The Ising ferromagnet in a field on a two-dimensional net with coordination 3, 4, 5 and 6, from its Lee–Yang zeros

The infinite net has sites A, B, C and D in each cell (r₁,r₂). The bonds are A–B, A–B(1,0), A–D, A–D(0,−1), B–C, B–D, B–D(−1,0), C–D, C–D(−1,0) and their translates, where a bare letter means cell 0. Relative to all spins up, each bond of unlike spins has weight u = e^(−2βJ) = 2/3, and each down spin z = e^(−2βh) = 1/3. Bound p = lim (ln Z)/N per site.

Bounds, including that on the zeros' angle, are rounded outwards (lower ones down, upper ones up). Gaps come from the printed numbers.

By Lee and Yang all zeros lie at z = e^(iθ), so p is the mean of g(x) = ½ ln(4/9 + (1/3)x) over x = 2 − 2cos θ in [0, 4], and g's derivatives alternate in sign. The cluster expansion p = Σ bₖzᵏ gives cₖ = ⟨cos kθ⟩ = −k bₖ, and then ⟨x⟩ = 2 − 2c₁, ⟨x²⟩ = 6 − 8c₁ + 2c₂, and so on.

A cell has one site of coordination 3, one site of coordination 4, one site of coordination 5 and one site of coordination 6, nine bonds, four triangles and four four-rings. Expanding the density of down spins on Weitz's tree of self-avoiding walks gives, per cell of four sites:
4b₁ = u³ + u⁴ + u⁵ + u⁶, so c₁ = −130/729
4b₂ = (1/2)u⁶ + 4u⁷ + (1/2)u⁸ − 2u⁹ − (5/2)u¹⁰ − 2u¹¹ − (1/2)u¹², so c₂ ≈ −0.08758
4b₃ = 5u⁸ + (19/3)u⁹ − 4u¹⁰ − 5u¹¹ − (32/3)u¹² − 13u¹³ + 4u¹⁴ + (28/3)u¹⁵ + 6u¹⁶ + 3u¹⁷ + (1/3)u¹⁸, so c₃ ≈ −0.09831
4b₄ = 2u⁸ + 2u⁹ + 11u¹⁰ + 2u¹¹ − (43/4)u¹² − 14u¹³ − 50u¹⁴ − 32u¹⁵ + (141/4)u¹⁶ + 62u¹⁷ + 56u¹⁸ + 14u¹⁹ − (125/4)u²⁰ − 30u²¹ − 13u²² − 4u²³ − (1/4)u²⁴, so c₄ ≈ −0.08808
4b₅ = 4u⁹ + 7u¹⁰ + 2u¹¹ + 5u¹² − 2u¹³ − 7u¹⁴ − (449/5)u¹⁵ − 158u¹⁶ − 4u¹⁷ + 141u¹⁸ + 304u¹⁹ + (1716/5)u²⁰ − 36u²¹ − 356u²² − 337u²³ − 135u²⁴ + (386/5)u²⁵ + 135u²⁶ + 77u²⁷ + 25u²⁸ + 5u²⁹ + (1/5)u³⁰, so c₅ ≈ −0.06797
The next cₖ are about −0.0444, −0.0212, −0.00879, 0.00892.

For k = 0, 1, …, the moments mₖ = ⟨xᵏ⟩ begin 1, 1718/729, 3853718/531441, then about 24.4954, 86.4648, 313.100. The means of (4 − x)xᵏ begin 1198/729, 1155970/531441, then about 4.51036, 11.5169, 32.7594. These means, and the rules and series below, use the unrounded cₖ.

A Gauss, Radau or Lobatto rule replaces the spectrum by a few weighted nodes with the same moments up to order K, fixing none, one or both ends of x's range as nodes. The others are the roots of a polynomial that is orthogonal under the weight which vanishes at those ends. The rule integrates a Hermite interpolant of g, whose remainder has one sign, so rules with a node at 0 give lower bounds and the others upper bounds.
K = 1: Lobatto gives (599/1458) g(0) + (859/1458) g(4) ≈ −0.167 + 0.169, so p ≥ 0.002.
   Gauss gives g(1718/729), so p ≤ 0.104.
K = 2: Radau gives 0.2341 g(0) + 0.7659 g(3.077) ≈ −0.0949 + 0.1476, so p ≥ 0.052.
   Radau gives 0.6140 g(1.324) + 0.3860 g(4) ≈ −0.037 + 0.111, so p ≤ 0.074.
K = 3: Lobatto gives 0.1486 g(0) + 0.54453 g(2.0736) + 0.30688 g(4) ≈ −0.06025 + 0.03463 + 0.08828, so p ≥ 0.0626.
   Gauss, from the roots of x² − 4.36271x + 3.02993, gives 0.43333 g(0.86668) + 0.56667 g(3.4960) ≈ −0.0672 + 0.1349, so p ≤ 0.0677.
K = 4: Radau, from the roots of x² − 5.082x + 5.243, gives 0.09882 g(0) + 0.4203 g(1.439) + 0.4809 g(3.643) ≈ −0.0401 − 0.0166 + 0.1217, so p ≥ 0.0650.
   Radau, from the roots of x² − 3.4004x + 1.7562, gives 0.33052 g(0.63508) + 0.43020 g(2.7653) + 0.2393 g(4) ≈ −0.06964 + 0.06712 + 0.06884, so p ≤ 0.0664.

Gaps are relative to the last row's midpoint, p ≈ 0.0659.
K | p ≥ | p ≤ | gap/p
5 | 0.06564 | 0.06598 | 0.52%
6 | 0.065801 | 0.065893 | 0.14%
7 | 0.065844 | 0.065870 | 0.039%
8 | 0.0658562 | 0.0658633 | 0.011%
9 | 0.0658595 | 0.0658616 | 0.0032%
These rules and 9 exact moments took 2 s. The cluster expansion begins with about 0.05944 + 0.004866 + 0.001214 + 0.0002718 ≈ 0.06579. Over a range of z, K = 8 gives:
z | p ≥ | p ≤
1/10 | 0.018305 | 0.018306
1/4 | 0.047931 | 0.047933
1/3 | 0.065856 | 0.065864
1/2 | 0.10598 | 0.10622
3/4 | 0.1791 | 0.1848
9/10 | 0.223 | 0.248

The magnetization is M = ⟨(8/9)/(4/9 + (1/3)x)⟩. That function's derivatives have the opposite signs, so the K = 9 rules swap sides and give 0.851482 ≤ M ≤ 0.851521. The lowest node of the upper rule for p, x = 0.2865, proves that zeros come within 0.542 radians of z = 1.